Confining the equilibrium size of ³B₁u in two electrons on four charges 2/3 (60° rhombus)

Two electrons move in the continuum around fixed point charges: X(1), X(2), X(3) and X(4) go round a rhombus of side R, whose angle at X(1) is 60°. In atomic units Ĥ = h₁ + h₂ + 1/r₁₂ + C/R, with h = −∇²/2 − (2/3)/r_X(1) − (2/3)/r_X(2) − (2/3)/r_X(3) − (2/3)/r_X(4). Here C/R is the centres' exact repulsion, so C is 5·(4/9)/1 + (4/9)/1.732 ≈ 2.479. The point group is D2h, with X(1) at (0.87, 0, 0)R, X(2) at (0, 0.50, 0)R, X(3) at (−0.87, 0, 0)R and X(4) at (0, −0.50, 0)R. E(R) is the lowest level in ³B₁u (transforming like z). Where is its minimum, with the shape held fixed?

Bounds are rounded outwards (lower ones down, upper ones up), C is rounded down in the bound for small R, and each chord's constant term comes from its rounded slope. Gaps and the percentage come from the printed numbers, and the gaps are rounded up.

At each size, h is replaced by certified lower bounds on its levels, and 1/r₁₂ by the smaller (Q r₁₂ Q)⁻¹ on a set Q of orbital pairs. That is Bazley's lower bound on E, and it also gives a ρ below the next level. A normalized ψ of K correlated Gaussians gives the upper bound λ, with residual r = (Ĥ − λ)ψ. For a shift c that makes Ĥ + c positive, (Ĥ − E)(Ĥ − ρ)/(Ĥ + c) ≥ 0. This weighted form of Temple's inequality puts E within the gap μ(ρ + c)/(ρ − λ) of λ, for a certified μ ≥ ⟨r|(Ĥ + c)⁻¹|r⟩, rounded up far enough to cover the rounding of λ. An uncertified scan with a small basis locates the well and guides the choice of sizes. At R = 3.21, where ρ = −0.348 and c = 1.838:

K | λ | weighted gap
8 | −0.4300 | 0.00350·1.49/0.0820 ≤ 0.0636
16 | −0.4315 | 0.000752·1.49/0.0835 ≤ 0.0135
32 | −0.43180 | 0.000167·1.49/0.08380 ≤ 0.00297
64 | −0.431859 | 3.09×10⁻⁵·1.49/0.083859 ≤ 0.000550
128 | −0.431869 | 5.97×10⁻⁶·1.49/0.083869 ≤ 0.000107

The well's lowest upper bound is U = −0.431869, at R = 3.21. Other sizes, each with its own c, can do with fewer Gaussians where they lie well above that:

R | Bazley | ρ | K | λ | weighted gap | best lower bound L | seconds
2 | −0.3690 | −0.216 | 8 | −0.3642 | 0.00388·2.285/0.1482 ≤ 0.0599 | −0.3690 | 12
2.87 | −0.4318 | −0.339 | 128 | −0.4289182 | 5.16×10⁻⁶·1.568/0.0899182 ≤ 0.0000900 | −0.4290082 | 67
3.12 | −0.4354 | −0.347 | 128 | −0.431669 | 6.66×10⁻⁶·1.509/0.084669 ≤ 0.000119 | −0.431788 | 68
3.21 | −0.4358 | −0.348 | 128 | −0.431869 | 5.97×10⁻⁶·1.49/0.083869 ≤ 0.000107 | −0.431976 | 77
3.32 | −0.4352 | −0.351 | 128 | −0.4316674 | 4.62×10⁻⁶·1.453/0.0806674 ≤ 0.0000833 | −0.4317507 | 71
3.65 | −0.4320 | −0.354 | 128 | −0.428824 | 6.81×10⁻⁶·1.397/0.074824 ≤ 0.000128 | −0.428952 | 59
5.3 | −0.3982 | −0.354 | 8 | −0.3938 | 0.00347·1.329/0.0398 ≤ 0.1159 | −0.3982 | 12
11 | −0.3409 | −0.342 | 32 | −0.323 | no bound | −0.3409 | 12
23 | −0.4516 | −0.453 | 32 | −0.294 | no bound | −0.4516 | 18

Scaling lengths by R turns R²Ĥ into a kinetic energy plus R times a fixed potential, so R²E is concave and lies above its chords. Between sizes a and b, R²(E − U) is therefore at least its own chord less |U|(R − a)(b − R). Give each size with L > U the reach w = R√((L − U)/|U|), rounded down. By Cauchy–Schwarz, E stays above U between two sizes whose reaches add up to more than the step between them:

R | L − U | w | w + next w, against the step
2 | 0.062869 | 0.763 | 0.996 > 0.87
2.87 | 0.0028608 | 0.233 | 0.2757 > 0.25
3.12 | 0.000081 | 0.0427 | —
3.21 | −0.000107 | no reach | —
3.32 | 0.0001183 | 0.0549 | 0.3539 > 0.33
3.65 | 0.002917 | 0.299 | 1.769 > 1.65
5.3 | 0.033669 | 1.47 | 6.51 > 5.7
11 | 0.090969 | 5.04 | —
23 | −0.019731 | no reach | —

For small R, uniting the centres and dropping the electrons' repulsion (1s 2s, charge 8/3) gives E ≥ −40/9 + 2.4788/R, which is at least 0.51 up to R = 0.5. Its reach there is 0.738, and 1.501 > 1.5 joins it to R = 2. Over R ≤ 11, then, E is lowest between R = 3.12 and 3.32 (±3.1%), which proves a local minimum. The chords there, rounded down to R²E ≥ 4.391601 − 2.754743R and 4.531187 − 2.798228R, keep E above −0.43200 and −0.43202, so that minimum is in [−0.43202, −0.431869]. Reaching R = 11 from there costs at least 0.090969. The minimum is at least 0.01242 above separated centres with one 1s electron on a charge 2/3 and one 1s electron on another charge 2/3 (−2/9 − 2/9 = −4/9). Bazley's bounds alone first exceed U at R = 2.87 and 5.3, going outwards.